Quantum Max Cut on a graph with 10 vertices and 13 edges

On 10 qubits, hᵢⱼ = (1 − SWAPᵢⱼ)/2 projects on a singlet. Bound the top eigenvalue λ of Σ hᵢⱼ over the 13 edges 1–2, 1–3, 2–3, 2–4, 3–4, 4–5, 4–9, 4–10, 5–6, 6–7, 6–8, 7–8, 9–10.

Bounds are rounded outwards (lower ones down, upper ones up). Percentages come from the printed bounds, and the share of λ that the matching achieves is rounded down.

Any state's score bounds λ from below. A maximum cut, {1,4,6,8,10} | {2,3,5,7,9}, misses 2–3, 4–10, 6–8, and scores 10/2 as a product state. Singlets on the matching 1–3, 2–4, 5–6, 7–8, 9–10 leave 1/4 on the other edges, and score 5 + 8/4 = 7.

From above, a star of d edges has Σh ≤ (d+1)/2, so the positive parts of 2⟨h⟩ − 1 form a fractional matching. Its dual, yᵢ + yⱼ ≥ 1 with y = 1/2 on every vertex, gives λ ≤ (13 + 5)/2 = 9.

Squares of Hermitian operators are nonnegative, and expand by h² = h and {hᵢⱼ, hᵢₖ} = (hᵢⱼ + hᵢₖ − hⱼₖ)/2.
  (5 − 3(h₂,₄ + h₃,₄) − h₄,₅)² = 25 − 15(h₂,₄ + h₃,₄) − 6h₄,₅ − 4.5h₂,₃ − 1.5(h₂,₅ + h₃,₅), weight 4
  (5 − 2h₄,₅ − 4h₅,₆)² = 25 − 12h₄,₅ − 20h₅,₆ − 4h₄,₆, weight 3
  (3 − 2(h₁,₂ + h₁,₃ + h₂,₃))² = 9 − 6(h₁,₂ + h₁,₃ + h₂,₃), weight 10
  (3 − 2(h₄,₉ + h₄,₁₀ + h₉,₁₀))² = 9 − 6(h₄,₉ + h₄,₁₀ + h₉,₁₀), weight 10
  (3 − 2(h₆,₇ + h₆,₈ + h₇,₈))² = 9 − 6(h₆,₇ + h₆,₈ + h₇,₈), weight 10
The weighted sum is ≥ 0, with constant 4×25 + 3×25 + 10×9 + 10×9 + 10×9 = 445. Dropping non-edges, each coefficient of −h should reach 60:
  1–2, 1–3: 10×6 = 60
  2–3: 4×4.5 + 10×6 = 78
  2–4, 3–4: 4×15 = 60
  4–5: 4×6 + 3×12 = 60
  4–9, 4–10: 10×6 = 60
  5–6: 3×20 = 60
  6–7, 6–8: 10×6 = 60
  7–8: 10×6 = 60
  9–10: 10×6 = 60
So λ ≤ 445/60 < 7.4167.

Diagonalization certifies 7.35078 ≤ λ ≤ 7.35079. Measured from the lower end, the stars are 22% off and these squares 0.90%. At level k of a hierarchy, a semidefinite program finds the best sum of squares of degree-k polynomials in Paulis or swaps:
  Pauli level 1 (24 moments): λ ≤ 9.2501, 26% off
  swap level 1 (225 moments): λ ≤ 7.35079, <0.001% off
  Pauli level 2 (225 moments, 0.1 s): λ ≤ 7.35079, <0.001% off
  swap level 1 plus products of two edges (462 moments, 0.3 s): λ ≤ 7.35079, <0.001% off

Total spin 5 scores 0. For each lower total spin S, the top eigenvalue, and its bound from swap level 1 with ⟨hS²⟩ = S(S+1)⟨h⟩ imposed:
  S = 4, irrep [9,1], dimension 10 − 1 = 9: 3.093; bound 3.094
  S = 3, irrep [8,2], dimension 45 − 10 = 35: 5.039; bound 5.081
  S = 2, irrep [7,3], dimension 120 − 45 = 75: 6.380; bound 6.464
  S = 1, irrep [6,4], dimension 210 − 120 = 90: 6.904; bound 7.079
  S = 0, irrep [5,5], dimension 252 − 210 = 42: x/2 ≈ 7.351, where x² − 23x + 122 = 0; bound 7.351
Only S = 0 has a bound reaching λ.

By the printed squares alone, the matching achieves 7/7.4167 ≥ 94.3% of λ.